Bottom of the lowest band, from local energies, in a rectangular lattice with plane group p2mg

A particle in the infinite continuum has H = −∇² + V, where

V = −8 C₁ − 5 C₂
C₁ = sin x sin y
C₂ = sin x sin 2y

The coordinates are the phases bᵢ·r of the cell's reciprocal basis, so ∇² = ∂x² + 1.5∂y², with energies in units of ħ²b₁²/2m. Reciprocal vectors G = (h, j) have integer entries, and |G|² = h² + 1.5j². Bound the least energy E₀, which is measured from V's mean.

Bounds are rounded outwards (lower ones down, upper ones up). Percentages come from the printed numbers.

Term by term V ≥ −(8×1 + 5×1) = −13, and subdividing the cell proves V ≥ v = −11.3. To improve on E₀ ≥ −11.3, write H = (∇ + ∇S)†·(∇ + ∇S) + ε, with S real and periodic. Here ε = V + ∇²S − |∇S|² is the local energy of exp(−S). The first term is nonnegative and annihilates exp(−S), so min ε ≤ E₀ ≤ max ε (Barta).

Build S from C₁ and C₂. Each symmetrized wave C below has −∇²C = tC, so its coefficient in ∇Cᵢ·∇Cⱼ is that in CᵢCⱼ times (tᵢ + tⱼ − t)/2.

wave | t | size at most
C₁ | 2.5 | 1
C₂ | 7 | 1
C₃ = cos y | 1.5 | 1
C₄ = cos 2x | 4 | 1
C₅ = cos 2x cos y | 5.5 | 1
C₆ = cos 2y | 6 | 1
C₇ = cos 2x cos 2y | 10 | 1
C₈ = cos 3y | 13.5 | 1
C₉ = cos 2x cos 3y | 17.5 | 1
C₁₀ = cos 4y | 24 | 1
C₁₁ = cos 2x cos 4y | 28 | 1

C₁² = 1/4 − (1/4) C₄ − (1/4) C₆ + (1/4) C₇, so |∇C₁|² = 5/8 − (1/8) C₄ + (1/8) C₆ − (5/8) C₇
C₁C₂ = (1/4) C₃ − (1/4) C₅ − (1/4) C₈ + (1/4) C₉, so ∇C₁·∇C₂ = C₃ − (1/2) C₅ + (1/2) C₈ − C₉
C₂² = 1/4 − (1/4) C₄ − (1/4) C₁₀ + (1/4) C₁₁, so |∇C₂|² = 7/4 − (5/4) C₄ + (5/4) C₁₀ − (7/4) C₁₁

For S = s₁C₁ + s₂C₂, ε has mean −0.625 s₁² − 1.75 s₂², and its terms include C₁ times −8 − 2.5 s₁ and C₂ times −5 − 7 s₂.

The coefficients −3.2 and −5/7 would make ∇²S cancel V. Tuned for a term-by-term estimate, S = −0.58 C₂ gives
ε = −0.5887 − 8 C₁ − 0.94 C₂ + 0.4205 C₄ − 0.4205 C₁₀ + 0.5887 C₁₁.
The waves add up to at most 10.370 in size, so E₀ ≥ −10.96.

Tuned for the true minimum, S = −0.94 C₁ − 0.43 C₂ gives
ε = −0.875825 − 5.65 C₁ − 1.99 C₂ − 0.8084 C₃ + 0.341575 C₄ + 0.4042 C₅ − 0.11045 C₆ + 0.55225 C₇ − 0.4042 C₈ + 0.8084 C₉ − 0.231125 C₁₀ + 0.323575 C₁₁.
At (π/2, π/2), ε ≈ −6.76, and subdivision proves −6.89 ≤ ε ≤ 6.7 everywhere.

Since min ε is concave in S, it can be maximized numerically, and then proved by subdivision. The listed waves join S in order of their terms' sizes in the last ε above. The shortfall is measured from the upper end of −5.2888 ≤ E₀ ≤ −5.2887, which Ritz's method and a Schur complement give in 457 fully symmetric functions (the ground state is positive, so it has that symmetry).

waves in S | rounded coefficients of C₁, C₂ | E₀ ≥ | relative shortfall | time
C₁ and C₂ | −0.94, −0.43 | −6.89 | 30% | 25 ms
+ C₃, C₉ | −1.7, −0.24 | −6.03 | 14% | 44 ms
+ C₅, C₇, C₈ | −1.9, −0.21 | −5.59 | 5.7% | 74 ms
+ C₄, C₆, C₁₀, C₁₁ | −2.1, −0.15 | −5.49 | 3.8% | 0.1 s
+ 11 more from the previous row's ε | −2.4, −0.18 | −5.335 | 0.88% | 0.6 s
+ 22 more from the previous row's ε | −2.5, −0.18 | −5.302 | 0.25% | 6.6 s

Second-order perturbation theory gives −8²×(1/4)/2.5 − 5²×(1/4)/7 ≈ −7.293, which is provably too low, by about 38% of |E₀|.

Scale V by λ, and compare the first row's bound and relative shortfall with those of the Schur complement on the 7 functions of least t, which lowers λV among the rest to a floor proved afresh for each λ. Barta's bounds use the unrounded coefficients.

λ | E₀ at most | floor of λV | rounded coefficients in S | Barta | Schur
0.25 | −0.4605 | −2.82 | −0.44, −0.16 | −1.049 (128%) | −0.4629 (0.52%)
1 | −5.2887 | −11.3 | −0.94, −0.43 | −6.89 (30%) | −5.96 (13%)
4 | −32.3 | −45.2 | −1.9, −0.99 | −35.3 (9.3%) | −43.9 (36%)
16 | −154.3 | −181 | −3.7, −2.1 | −159.6 (3.4%) | −208 (35%)

Barta's bound is the higher only at λ = 4 and 16.